Free energy of the Ising ferromagnet on the medial trellis lattice

The infinite medial trellis lattice has sites A to E in each cell (x,y). The bonds are A–B, A–B(1,0), A–D(1,−1), A–E(0,−1), B–C, B–C(−1,0), C–D, C–E, D–E, D–E(−1,0) and their translates, where a bare letter means cell 0. Each site has a spin + or −, and δᵢⱼ is 1 for equal spins and 0 otherwise. The Boltzmann weight has a factor 3^δᵢⱼ for each bond. Up to a shift of the energy's zero, that is H = −ΣJσᵢσⱼ with βJ = 0.549. Z sums these weights on a box of N sites with free boundaries. Bound p = lim (ln Z)/N, which is −βf per site.

Bounds are rounded outwards (lower ones down, upper ones up). Gaps and percentages come from the printed numbers.

Give the states +, − independent probabilities (1/66, 65/66) on every site. By Gibbs–Bogoliubov, p is at least any state's entropy plus its mean log weight, here 0.0785 + 1.9403 ln 3, so p ≥ 2.2101.

Order the sites by y, then x, then letter, and write the weight as a product of one factor W per site, which depends on that site and on a few earlier ones, its shield. Summing over the last site turns its W into a number R(shield), and so on backwards, so each site multiplies Z by between min R and max R. Moving a positive factor from some sites in one W to their translates in another leaves p unchanged, and can make R more even. Each site is numbered 0, and its shield 1, 2, … is the first k of its list, but always includes those before the semicolon, with which it interacts.
A: D(1,−1), E(0,−1); A(−1,0), C(−1,0), D(2,−1), E(1,−1), E(−1,0), D(3,−1), E(2,−1), D(4,−1)
B: A, C(−1,0), A(−1,0); E(−1,0), D(2,−1), E(1,−1), D(3,−1), E(2,−1), D(−1,0), E(−2,0)
C: B; E(−1,0), A, D(2,−1), E(1,−1), D(3,−1), E(2,−1), D(−1,0), E(−2,0), D(4,−1)
D: C, E(−1,0); D(−1,0), E(−2,0), A, D(2,−1), E(1,−1), D(−2,0), E(−3,0), D(3,−1)
E: D, C; A, E(−1,0), D(2,−1), E(1,−1), D(3,−1), E(2,−1), D(−1,0), E(−2,0)
Shield states are listed up to reversing all spins.

With nothing moved, only the sites that interact with site 0 matter.
A: W = 3^(δ₀₁ + δ₀₂), so R(++) = 9 + 1 = 10, R(+−) = 2×3 = 6.
B: W = 3^(δ₀₁ + δ₀₂ + δ₀₃), so R(+++) = 27 + 1 = 28, R(++−) = R(+−+) = R(+−−) = 9 + 3 = 12.
C: W = 3^δ₀₁, and R = 3 + 1 = 4 always.
D: W = 3^(δ₀₁ + δ₀₂), so R(++) = 9 + 1 = 10, R(+−) = 2×3 = 6.
E: W = 3^(δ₀₁ + δ₀₂), so R(++) = 9 + 1 = 10, R(+−) = 2×3 = 6.
Hence 6 × 12 × 4 × 6 × 6 ≤ e^(5p) ≤ 10 × 28 × 4 × 10 × 10, and 1.849 ≤ p ≤ 2.326.

At k = 1, move factors from 1,2 of A to 0,2 of D and 1,2 of E to 0,1 of D.
A: W = 3^(δ₀₁ + δ₀₂) · (2/3)^δ₁₂, so R(++) = 6 + 2/3 = 20/3, R(+−) = 2×3 = 6.
B: W = 3^(δ₀₁ + δ₀₂ + δ₀₃), so R(+++) = 27 + 1 = 28, R(++−) = R(+−+) = R(+−−) = 9 + 3 = 12.
C: W = 3^δ₀₁, and R = 3 + 1 = 4 always.
D: W = 3^(δ₀₁ + δ₀₂) · (3/2)^(δ₀₁ + δ₀₂), so R(++) = 81/4 + 1 = 85/4, R(+−) = 2×9/2 = 9.
E: W = 3^(δ₀₁ + δ₀₂) · (2/3)^δ₁₂, so R(++) = 6 + 2/3 = 20/3, R(+−) = 2×3 = 6.
Hence 6 × 12 × 4 × 9 × 6 ≤ e^(5p) ≤ 20/3 × 28 × 4 × 85/4 × 20/3, and 1.930 ≤ p ≤ 2.314.

At k = 2, move factors from 1,2 of A to 0,2 of D; 1,2 of D to 0,2 of C and 1,2 of E to 0,1 of D.
A: W = 3^(δ₀₁ + δ₀₂) · (3/5)^δ₁₂, and R = 27/5 + 3/5 = 6 always.
B: W = 3^(δ₀₁ + δ₀₂ + δ₀₃), so R(+++) = 27 + 1 = 28, R(++−) = R(+−+) = R(+−−) = 9 + 3 = 12.
C: W = 3^δ₀₁ · (5/2)^δ₀₂, so R(++) = 15/2 + 1 = 17/2, R(+−) = 3 + 5/2 = 11/2.
D: W = 3^(δ₀₁ + δ₀₂) · (5/3)^(δ₀₁ + δ₀₂) · (2/5)^δ₁₂, so R(++) = 10 + 2/5 = 52/5, R(+−) = 2×5 = 10.
E: W = 3^(δ₀₁ + δ₀₂) · (3/5)^δ₁₂, and R = 27/5 + 3/5 = 6 always.
Hence 6 × 12 × 11/2 × 10 × 6 ≤ e^(5p) ≤ 6 × 28 × 17/2 × 52/5 × 6, and 2.015 ≤ p ≤ 2.280.

Next, arbitrary moved factors are optimized for each side separately, the lower one by a local search. The upper bound is then the Markov entropy decomposition, which replaces the entropy per site by that of a site given its shield. Gaps are relative to Δ = p − 1.7918, the gain over uniformly random states, which is 0.424 at the midpoint of the best bounds.
k | shield states | p ≥ | p ≤ | gap/Δ | time
1 | 11 | 2.213 | 2.313 | 24% | 0.1 s
2 | 12 | 2.213 | 2.279 | 16% | 0.1 s
3 | 20 | 2.213 | 2.259 | 11% | 0.1 s
4 | 40 | 2.213 | 2.240 | 6.4% | 0.2 s
6 | 160 | 2.213 | 2.229 | 3.8% | 0.3 s
8 | 640 | 2.2138 | 2.2183 | 1.1% | 2 s
10 | 2,560 | 2.2138 | 2.2169 | 0.73% | 39 s

The table's best lower bound uses factors that break the symmetry as the product state does. The symmetric ones found give only 2.142. The Bethe approximation, 2.2130, lies 0.19% of Δ below the best lower bound. At k = 6, the upper bound is 2.326 with nothing moved, no better with one-site factors and 2.229 with pairs, as with all factors.

The local distribution that attains the k = 10 upper bound has, uncertified, ⟨δᵢⱼ⟩ = 0.949, against 0.970 in the product state. With the weight 3^(δᵢⱼ) changed to w^(δᵢⱼ), w = 30/11 gives p ≤ 2.0390 and w = 33/10 gives p ≤ 2.4000. As p is convex in ln w, with slope 2⟨δᵢⱼ⟩, chords to p ≥ 2.2138 prove 0.917 ≤ ⟨δᵢⱼ⟩ ≤ 0.977, averaged over bonds. For the entropy s = p − 2⟨δᵢⱼ⟩ ln(3) that means 0.06 ≤ s ≤ 0.21, out of ln 2 = 0.693.